Ranking five arrangements of Li₂⁴⁺ beside a charge −1 at R = 0.6 bohr

Two electrons move in the continuum around fixed charges Z = 3, 3 and −1, with X negative. In atomic units Ĥ is the sum of h = −∇²/2 − ΣZ/r for each electron and the Coulomb energies among the electrons and among the centres. With R = 0.6, the shapes are:
(a) Li(1), X and Li(2) lie on a line in that order, with spacing R (D∞h)
(b) Li(1), Li(2) and X lie on a line in that order, with spacing R (C∞v)
(c) Li(1) and Li(2) are each a distance R from X, at an angle of 90° (C2v, in the yz plane)
(d) Li(1) and Li(2) are each a distance R from X, at an angle of 120° (C2v, in the yz plane)
(e) Li(1), Li(2) and X form an equilateral triangle of side R (C2v, in the yz plane)
How are their lowest singlets and triplets ordered?

Bounds are rounded outwards (lower ones down, upper ones up). Widths come from the printed bounds.

Each shape's own Coulomb energy, and certified bounds on its lowest one-electron levels, are:

shape | centres' energy | lower bounds on the levels of h
(a) | −2·3/0.6 + 9/1.2 = −2.5 | 1σg −5.809, 1σu −4.911, 1πu −2.346
(b) | −3/0.6 + 9/0.6 − 3/1.2 = 7.5 | 1σ −9.280, 2σ −4.601, 1π −3.115
(c) | −2·3/0.6 + 9/0.8485 ≈ 0.607 | 1a₁ −7.185, 1b₂ −4.892, 1b₁ −2.672
(d) | −2·3/0.6 + 9/1.039 ≈ −1.34 | 1a₁ −6.353, 1b₂ −4.946, 1b₁ −2.488
(e) | −2·3/0.6 + 9/0.6 = 5 | 1a₁ −8.742, 1b₂ −4.576, 1b₁ −2.935

The electrons' repulsion is positive, so filling those levels gives a lower bound, called bare. Bazley's bound restores part of the repulsion, by the Cauchy–Schwarz inequality 1/r₁₂ ≥ (Q r₁₂ Q)⁻¹ on a set Q of orbital pairs. Correlated Gaussians give the upper bound. If that lies below Bazley's bound ρ on the next level of the same symmetry (or a later one, if several are treated together), their residual, weighted by the inverse kinetic energy, gives a third lower bound (Temple and Lehmann). The lowest singlet has no node and so is totally symmetric, while for other spins the lower bounds are taken over every symmetry and Gaussians are tried in the likeliest. The leading configurations' weights are uncertified. Energies below include the centres' own, unrounded. Each enclosure's width is divided by the difference between the table's highest and lowest upper bounds, and braces group overlapping enclosures.

singlet | lowest found | bare | Bazley | best enclosure | width
(a) | ¹Σg⁺ (1σg)² 93% | −14.118 | −13.010 | [−12.96141978, −12.96141034] | 0.00024%
(b) | ¹Σ⁺ (1σ)² 99% | −11.060 | −9.167 | [−9.0731770, −9.0731616] | 0.00040%
(c) | ¹A₁ (1a₁)² 98% | −13.764 | −12.298 | [−12.2054815, −12.2054601] | 0.00055%
(d) | ¹A₁ (1a₁)² 96% | −14.046 | −12.780 | [−12.7084963, −12.7084732] | 0.00059%
(e) | ¹A₁ (1a₁)² 98% | −12.484 | −10.680 | [−10.5476934, −10.5476822] | 0.00029%

So (a) < (d) < (c) < (e) < (b), with (a) the lowest of these by at least 0.25291404. Of 10 comparisons with the upper bounds, the bare bounds settle 5, Bazley's 10 and the best 10. Without the centres' energy the order is (b) < (e) < (c) < (d) < (a).

triplet | lowest found | bare | Bazley | best enclosure | width
(a) | ³Σu⁺ 1σg 1σu over 99% | −13.220 | −12.468 | [−12.4536158, −12.4535933] | 0.00031%
(b) | ³Σ⁺ 1σ 2σ 99% | −6.381 | −5.194 | [−5.178160, −5.177667] | 0.0068%
(c) | ³B₂ 1a₁ 1b₂ over 99% | −11.471 | −10.497 | [−10.4744208, −10.4743936] | 0.00037%
(d) | ³B₂ 1a₁ 1b₂ over 99% | −12.639 | −11.789 | [−11.7659329, −11.7659145] | 0.00025%
(e) | ³B₂ 1a₁ 1b₂ 99% | −8.318 | −7.182 | [−7.1559715, −7.1559172] | 0.00075%

So (a) < (d) < (c) < (e) < (b), with (a) the lowest of these by at least 0.6876604. Of 10 comparisons with the upper bounds, the bare bounds settle 9, Bazley's 10 and the best 10. Without the centres' energy the order is (b) < (e) < (c) < (d) < (a).